Five particles with a power-law potential in one dimension: the lowest level of each permutation symmetry

Five particles of equal mass move in the one-dimensional continuum at zero total momentum, with H = Σpᵢ²/2m + Σv(rᵢⱼ) over 10 pairs and v(r) = r⁶. Units are ħ = m = 1. Functions of their positions are sorted by Young diagrams, from the symmetric [5] to the antisymmetric [1,1,1,1,1]. Bound the bottom E of the spectrum for each diagram. Which orderings follow?

Bounds and ranges are rounded outwards (lower ends down, upper ends up). Gaps come from the printed numbers.

Pairs. At zero total momentum H is the sum over pairs of ap² + v with a = 2/5 (Hall–Post), so an even pair is above that operator's lowest even level, and an odd pair above its lowest odd one. These are at least 0.575 and 2.182. On average, even pairs outnumber odd ones by the diagram's content, Σ(column − row).
Stars. H is also half the sum, over each choice of a central particle, of the others moving independently around it in ap² + v with a = 1/4 (Lévy-Leblond). They must fill its levels as if each column of the diagram were one kind of fermion. Let Fₙ be the sum of the lowest n, and F′ₙ the same for particles that must vanish at the centre, which see each odd level twice. A column of length n then contributes [(5 − n)Fₙ + nF′ₙ₋₁]/2. The lowest states are at or above 0.404, 1.533, 3.207, 5.280 and 7.677.
diagram | content | even, odd pairs | pairs: E ≥ | star sum | stars: E ≥
[5] | 10 | 10, 0 | 5.75 | 10 F₁ | 4.04
[4,1] | 5 | 7.5, 2.5 | 9.76 | 1.5 F₂ + F′₁ + 6 F₁ | 6.86
[3,2] | 2 | 6, 4 | 12.17 | 3 F₂ + 2 F′₁ + 2 F₁ | 9.68
[3,1,1] | 0 | 5, 5 | 13.78 | F₃ + 1.5 F′₂ + 4 F₁ | 11.35
[2,2,1] | −2 | 4, 6 | 15.39 | F₃ + 1.5 F′₂ + 1.5 F₂ + F′₁ | 14.18
[2,1,1,1] | −5 | 2.5, 7.5 | 17.80 | 0.5 F₄ + 2 F′₃ + 2 F₁ | 22.71
[1,1,1,1,1] | −10 | 0, 10 | 21.82 | 2.5 F′₄ | 34.06
Stars beat pairs for [2,1,1,1] and [1,1,1,1,1].

Upper bounds come from one determinant for each column, a product that has exactly that symmetry because the columns fill nested sets of oscillator orbitals, the lowest being exp(−r²/2s). With Q quanta, their internal kinetic energy is (Q + 2)/2s, and their potential energy is a sum of Talmi integrals Iₖ, the means of v in the densities r²ᵏ exp(−r²/2s). As v is convex in r², any tangent α + λr² lies below it, and that solvable problem bounds E from the same side (envelope theory). The gap to the best lower bound is relative to the trial state's kinetic energy.
diagram | Q | ⟨V⟩ | s | E ≤ | envelope: E ≥ | gap
[5] | 0 | 10I₀ | 0.217 | 6.15 | 3.12 | 8.7%
[4,1] | 1 | (15/2)I₀ + (5/2)I₁ | 0.191 | 10.47 | 5.73 | 9.0%
[3,2] | 2 | (23/4)I₀ + (7/2)I₁ + (3/4)I₂ | 0.176 | 15.13 | 8.82 | 26%
[3,1,1] | 3 | (19/4)I₀ + (39/8)I₁ − (3/2)I₂ + (15/8)I₃ | 0.156 | 21.38 | 12.33 | 47%
[2,2,1] | 4 | (57/16)I₀ + (91/16)I₁ − (33/16)I₂ + (45/16)I₃ | 0.15 | 26.59 | 16.21 | 52%
[2,1,1,1] | 6 | (35/16)I₀ + (535/64)I₁ − (75/8)I₂ + (475/32)I₃ − (175/16)I₄ + (315/64)I₅ | 0.13 | 41.16 | 24.96 | 53%
[1,1,1,1,1] | 10 | a sum up to I₇ | 0.111 | 72.01 | 45.85 | 48%

What follows. The bounds order 18 of the 21 pairs of diagrams, through chains of these steps: [5] is below [4,1]; [4,1] is below [3,2] and [3,1,1]; [3,2] is below [2,2,1] and [2,1,1,1]; [3,1,1] is below [2,1,1,1]; [2,2,1] and [2,1,1,1] are below [1,1,1,1,1]. The step from [5] to [4,1] costs between 3.6 and 4.8.